Borromean windows of ABCD and its parts, in Yukawa wells

Particles move in the three-dimensional continuum at zero total momentum, with H = Σkᵢpᵢ² + gΣxᵢⱼ v(rᵢⱼ), p = −i∇ and v(r) = −exp(−r)/r. Here k = ħ²/2m is 1 for A, 1 for B, 1 for C and 1/3 for D, and x is 1 for AB, 0.7 for AC, 0.57 for AD, 0 for BC, 0.33 for BD and 0.53 for CD. For ABC, ABD, ACD, BCD and ABCD, numbered as written, bound the critical g above which H has negative spectrum. Which can be bound while none of their parts is?

Bounds are rounded outwards (lower ones down, upper ones up), which can only narrow a proved window. The table's ratios come from the printed bounds, and are also rounded outwards.

Counting nodes at zero energy shows that p² + gv first binds at g₀ ∈ [1.6798, 1.6799]. So a pair binds at g₀(kᵢ + kⱼ)/x, which is in [3.359, 3.360] for AB, [4.799, 4.800] for AC, [3.929, 3.930] for AD, [6.787, 6.788] for BD and [4.225, 4.227] for CD.
If the kinetic energy T is at least Σaᵢⱼpᵢⱼ², with each pᵢⱼ conjugate to rᵢⱼ, then H ≥ 0 for g ≤ g₀ min(a/x). The naive shares (kᵢ + kⱼ)/(number of bodies − 1) drop each pair's overall motion, and Hall and Post's (kᵢ + kⱼ)(mᵢ + mⱼ)/Σm do not. Better still, take a simplex with squared edges Dᵢⱼ, put (Dⱼₗ − Dᵢₗ)/2Dᵢⱼ of each spectator's pₗ into pᵢⱼ, match T whenever pᵢ = −pⱼ and the rest vanish, and tune D until a is nearly proportional to x. Shares and their equations are exact rationals, used unrounded, and decimals of a/x are rounded down. In the other direction, a trial state has negative energy above g = ⟨T⟩/⟨−Σxv⟩.

ABC. For AB and AC, the naive a/x = (1, 10/7) gives 1.679, and Hall and Post's (4/3, 40/21) gives 2.239. Better, C's motion relative to AB has the kinetic coefficient 3/2, which its own pairs can share, and that holds them unbound up to g₀ × (3/2)/0.7 ≥ 3.599. So AB's bound, 3.359, applies to ABC too.

ABD. For AB, AD and BD, the naive a/x = (1, 1.169, 2.020) gives 1.679, and Hall and Post's (4/5, 1.871, 3.232) gives only 1.343. Edges D₁₂ = 46, D₁₃ = 41 and D₂₃ = 48 give p₁₂ = (p₁ − p₂)/2 + (7/92)p₃, p₁₃ = (p₁ − p₃)/2 + (1/41)p₂ and p₂₃ = (p₂ − p₃)/2 − (5/96)p₁. Matching needs
a₁₂ + 0.2262 a₁₃ + 0.3048 a₂₃ ≈ 2
0.1797 a₁₂ + a₁₃ + 0.2006 a₂₃ ≈ 1.333
0.3319 a₁₂ + 0.2750 a₁₃ + a₂₃ ≈ 1.333
so T ≈ 1.625 p₁₂² + 0.9335 p₁₃² + 0.5373 p₂₃². Now a/x ≥ (1.625, 1.637, 1.628), and nothing binds up to 2.729. A Gaussian with ⟨r²⟩ ≈ (4.14, 3.77, 4.35) has ⟨T⟩ ≤ 1.720 and ⟨Σxv⟩ ≤ −0.3891, so its energy is negative from g = 4.421.

ACD. For AC, AD and CD, the naive a/x = (10/7, 1.169, 1.257) gives 1.963, and Hall and Post's (8/7, 1.871, 2.012) gives only 1.919. Edges D₁₂ = 49, D₁₃ = 36 and D₂₃ = 38 give p₁₂ = (p₁ − p₂)/2 + (1/49)p₃, p₁₃ = (p₁ − p₃)/2 − (11/72)p₂ and p₂₃ = (p₂ − p₃)/2 − (13/76)p₁. Matching needs
a₁₂ + 0.4261 a₁₃ + 0.4503 a₂₃ ≈ 2
0.2300 a₁₂ + a₁₃ + 0.1082 a₂₃ ≈ 1.333
0.2708 a₁₂ + 0.1206 a₁₃ + a₂₃ ≈ 1.333
so T ≈ 1.186 p₁₂² + 0.9636 p₁₃² + 0.8960 p₂₃². Now a/x ≥ (1.694, 1.690, 1.690), and nothing binds up to 2.838. A Gaussian with ⟨r²⟩ ≈ (4.85, 3.63, 3.79) has ⟨T⟩ ≤ 1.680 and ⟨Σxv⟩ ≤ −0.3658, so its energy is negative from g = 4.593.

BCD. For BD and CD, the naive a/x = (2.020, 1.257) gives 2.111, and Hall and Post's (3.232, 2.012) gives 3.379. Better, B's motion relative to CD has the kinetic coefficient 5/4, which its own pairs can share, and that holds them unbound up to g₀ × (5/4)/0.33 ≥ 6.362. So CD's bound, 4.225, applies to BCD too.

ABCD. For AB, AC, AD, BD and CD, the naive a/x = (2/3, 20/21, 0.7797, 1.346, 0.8385) gives 1.119, and Hall and Post's (2/3, 20/21, 1.559, 2.693, 1.677) gives 1.119. Edges D₁₂ = 100, D₁₃ = 122, D₁₄ = 73, D₂₃ = 155, D₂₄ = 98 and D₃₄ = 102 give p₁₂ = (p₁ − p₂)/2 + (33/200)p₃ + (1/8)p₄, p₁₃ = (p₁ − p₃)/2 + (55/244)p₂ + (29/244)p₄, p₁₄ = (p₁ − p₄)/2 − (1/73)p₂ − (10/73)p₃, p₂₃ = (p₂ − p₃)/2 + (11/155)p₁ + (2/155)p₄, p₂₄ = (p₂ − p₄)/2 − (27/196)p₁ − (53/196)p₃ and p₃₄ = (p₃ − p₄)/2 − (49/204)p₁ − (19/68)p₂. Matching needs
a₁₂ + 0.0754 a₁₃ + 0.2639 a₁₄ + 0.1841 a₂₃ + 0.4067 a₂₄ + 0.0015 a₃₄ ≈ 2
0.1122 a₁₂ + a₁₃ + 0.4058 a₁₄ + 0.3260 a₂₃ + 0.0176 a₂₄ + 0.5479 a₃₄ ≈ 2
(9/64) a₁₂ + 0.1453 a₁₃ + a₁₄ + 0.0034 a₂₃ + 0.1312 a₂₄ + 0.0675 a₃₄ ≈ 1.333
0.4422 a₁₂ + 0.5262 a₁₃ + 0.0152 a₁₄ + a₂₃ + 0.5935 a₂₄ + 0.6075 a₃₄ ≈ 2
(25/64) a₁₂ + 0.0114 a₁₃ + 0.2365 a₁₄ + 0.2373 a₂₃ + a₂₄ + 0.0487 a₃₄ ≈ 1.333
0.0016 a₁₂ + 0.3830 a₁₃ + 0.1318 a₁₄ + 0.2631 a₂₃ + 0.0527 a₂₄ + a₃₄ ≈ 1.333
so T ≈ 1.492 p₁₂² + 1.043 p₁₃² + 0.8531 p₁₄² + 0.001317 p₂₃² + 0.4980 p₂₄² + 0.7925 p₃₄². Now a/x ≥ (1.492, 1.489, 1.496, 1.508, 1.495), and nothing binds up to 2.501. A Gaussian with ⟨r²⟩ ≈ (4.20, 5.00, 3.14, 6.39, 4.16, 4.18) has ⟨T⟩ ≤ 2.577 and ⟨Σxv⟩ ≤ −0.6342, so its energy is negative from g = 4.064.

Sums of correlated Gaussians (their number and time in brackets) give upper bounds. A cluster also has negative spectrum once any part of it does, which gives the better upper bound 3.360 for ABC (from AB) and 4.227 for BCD (from CD). The last column is the critical g relative to the g at which one of the cluster's pairs first binds, so it is at most 1.
cluster | critical g ≥ | ≤, small basis | ≤, large basis | ratio
ABC | 3.359 | 3.391 (8, 0.08 s) | 3.376 (32, 0.3 s) | [0.999, 1.000]
ABD | 2.729 | 3.360 (8, 0.1 s) | 3.254 (32, 0.6 s) | [0.812, 0.969]
ACD | 2.838 | 3.559 (8, 0.1 s) | 3.452 (32, 0.7 s) | [0.722, 0.879]
BCD | 4.225 | 4.262 (8, 0.1 s) | 4.236 (32, 0.8 s) | [0.999, 1.000]
ABCD | 2.501 | 3.264 (10, 0.2 s) | 3.144 (48, 2.5 s) | [0.744, 0.936]
ABC has exactly the critical g of AB, and so no window. ABD is bound with no bound part for 3.254 < g ≤ 3.359. ACD is bound with no bound part for 3.452 < g ≤ 3.929. BCD has exactly the critical g of CD, and so no window. ABCD has negative spectrum before any pair does, but ABD is only excluded up to 2.729, so which of them binds first is undecided.